Ground-state bootstrap of three planar rotors with cosine coupling

The angles φⱼ have period 2π, and nⱼ = −i ∂/∂φⱼ has no cut-off. H = n₁² + n₂² + n₃² + V, with
  V = −2 cos 2φ₁ − 4 cos(φ₁ + φ₂) + 2 cos(φ₁ − φ₃) + 2 cos 2φ₂ − cos(φ₂ + φ₃) + cos 2φ₃.
Bound the ground energy E₀ on both sides.

Bounds are rounded outwards (lower ones down, upper ones up). Gaps and growth factors come from the printed numbers.

The ground state is invariant under (φ₁, φ₂, φ₃) → (−φ₁, −φ₂, −φ₃) and (φ₁, φ₂, φ₃) → (φ₁ + π, φ₂ + π, φ₃ + π). For an angle θ, write i[H, θ] = 2κm with [θ, m] = i, and V′ = i[m, V]. The stationarity of m sin tθ is the recursion 2κt⟨m cos tθ m⟩ = ⟨V′ sin tθ⟩ − ½κt³⟨cos tθ⟩. For instance, at t = 1:
  θ = 2φ₁: κ = 4, m = 0.5n₁, V′ = 2 sin 2φ₁ + 2 sin(φ₁ + φ₂) − sin(φ₁ − φ₃)
    ⟨m cos θ m⟩ = (2 − 4⟨cos 2φ₁⟩ − ⟨cos(φ₁ + φ₃)⟩ + 2⟨cos(φ₁ − φ₂)⟩ − 2⟨cos 4φ₁⟩ − 2⟨cos(3φ₁ + φ₂)⟩ + ⟨cos(3φ₁ − φ₃)⟩)/16
  θ = φ₁ + φ₂: κ = 2, m = 0.5n₁ + 0.5n₂, V′ = 2 sin 2φ₁ + 4 sin(φ₁ + φ₂) − sin(φ₁ − φ₃) − 2 sin 2φ₂ + 0.5 sin(φ₂ + φ₃)
    ⟨m cos θ m⟩ = (8 − 4⟨cos(φ₁ + φ₂)⟩ + ⟨cos(φ₁ − φ₃)⟩ − 2⟨cos(φ₂ + φ₃)⟩ − 4⟨cos(3φ₁ + φ₂)⟩ − 8⟨cos(2φ₁ + 2φ₂)⟩ + 2⟨cos(2φ₁ + φ₂ − φ₃)⟩ + 4⟨cos(φ₁ + 3φ₂)⟩ − ⟨cos(φ₁ + 2φ₂ + φ₃)⟩)/16
  θ = φ₁ − φ₃: κ = 2, m = 0.5n₁ − 0.5n₃, V′ = 2 sin 2φ₁ + 2 sin(φ₁ + φ₂) − 2 sin(φ₁ − φ₃) − 0.5 sin(φ₂ + φ₃) + sin 2φ₃
    ⟨m cos θ m⟩ = (−4 + ⟨cos(φ₁ + φ₂)⟩ + 2⟨cos(φ₁ + φ₃)⟩ − 4⟨cos(φ₁ − φ₃)⟩ + 4⟨cos(φ₂ + φ₃)⟩ − 4⟨cos(3φ₁ − φ₃)⟩ − 4⟨cos(2φ₁ + φ₂ − φ₃)⟩ + 4⟨cos(2φ₁ − 2φ₃)⟩ + 2⟨cos(φ₁ − 3φ₃)⟩ − ⟨cos(φ₁ − φ₂ − 2φ₃)⟩)/16

For a real periodic F, H is the local energy ε = (H exp F)/exp F plus a positive form in the operators ∂ⱼ − ∂ⱼF. Take
  F = 0.3 cos 2φ₁ + 0.8 cos(φ₁ + φ₂) − 0.4 cos(φ₁ − φ₃) − 0.3 cos 2φ₂ + 0.1 cos(φ₂ + φ₃) − 0.2 cos 2φ₃
  ∂₁F = −0.6 sin 2φ₁ − 0.8 sin(φ₁ + φ₂) + 0.4 sin(φ₁ − φ₃)
  ∂₂F = −0.8 sin(φ₁ + φ₂) + 0.6 sin 2φ₂ − 0.1 sin(φ₂ + φ₃)
  ∂₃F = −0.4 sin(φ₁ − φ₃) − 0.1 sin(φ₂ + φ₃) + 0.4 sin 2φ₃
  ε = −1.25 − 0.8 cos 2φ₁ − 2.36 cos(φ₁ + φ₂) + 0.08 cos(φ₁ + φ₃) + 1.12 cos(φ₁ − φ₃) + 0.8 cos 2φ₂ − 0.48 cos(φ₂ + φ₃) + 0.1 cos(φ₂ − φ₃) + 0.2 cos 2φ₃ + 0.18 cos 4φ₁ + 0.48 cos(3φ₁ + φ₂) − 0.24 cos(3φ₁ − φ₃) + 0.64 cos(2φ₁ + 2φ₂) − 0.32 cos(2φ₁ + φ₂ − φ₃) + 0.16 cos(2φ₁ − 2φ₃) − 0.48 cos(φ₁ + 3φ₂) + 0.08 cos(φ₁ + 2φ₂ + φ₃) + 0.16 cos(φ₁ − 3φ₃) − 0.04 cos(φ₁ − φ₂ − 2φ₃) + 0.18 cos 4φ₂ − 0.06 cos(3φ₂ + φ₃) + 0.01 cos(2φ₂ + 2φ₃) − 0.04 cos(φ₂ + 3φ₃) + 0.08 cos 4φ₃
A sum of squares proves ε ≥ −3.94, so E₀ ≥ −3.94.

At level L, an operator O combines products of up to L of V's exponentials, and of up to L − 1 with one nⱼ. Every state has ⟨O†O⟩ ≥ 0, and the ground state is stationary and has ⟨O†[H, O]⟩ ≥ 0 too. The least and greatest ⟨H⟩ that they allow bound E₀, by exactly checked semidefinite duals. The gap is from the lower bound to the best trial energy, relative to the energy gained from V, −E₀ ≈ 3.09.

L | operators | lower, from ⟨O†O⟩ alone | lower | upper | gap | seconds
1 | 16 | −3.83 | −3.54 | none | 0.14 | 0.1
2 | 106 | −3.138 | −3.103 | −0.76 | 0.0036 | 82

Trial states give E₀ ≤ −2.51 (a product state) and E₀ ≤ −3.092 (all |nⱼ| ≤ 9). With constraints left out at level 2:

restriction | lower | distance from the best trial energy grows by
only multiples of one term's angle | −3.145 | ×4.8
no new operator uses φ₁ + φ₂ | −3.138 | ×4.2
no new operator uses φ₂ + φ₃ | −3.111 | ×1.7

The constraints bound other means too. The last two columns are uncertified.

mean of | certified at level 2, with ⟨H⟩ ≤ the trial energy | an optimum of ⟨O†O⟩ ≥ 0 at level 1 | product state
cos(φ₁ + φ₂) | [0.612, 0.655] | 0.59 | 0.52
cos(φ₁ − φ₃) | [−0.49, −0.37] | −0.33 | −0.32

The harmonic approximation min V + ½Σω, with min V ≈ −7.295 and ω ≈ 2.80, 3.83, 4.80, gives −1.58, which is provably too high.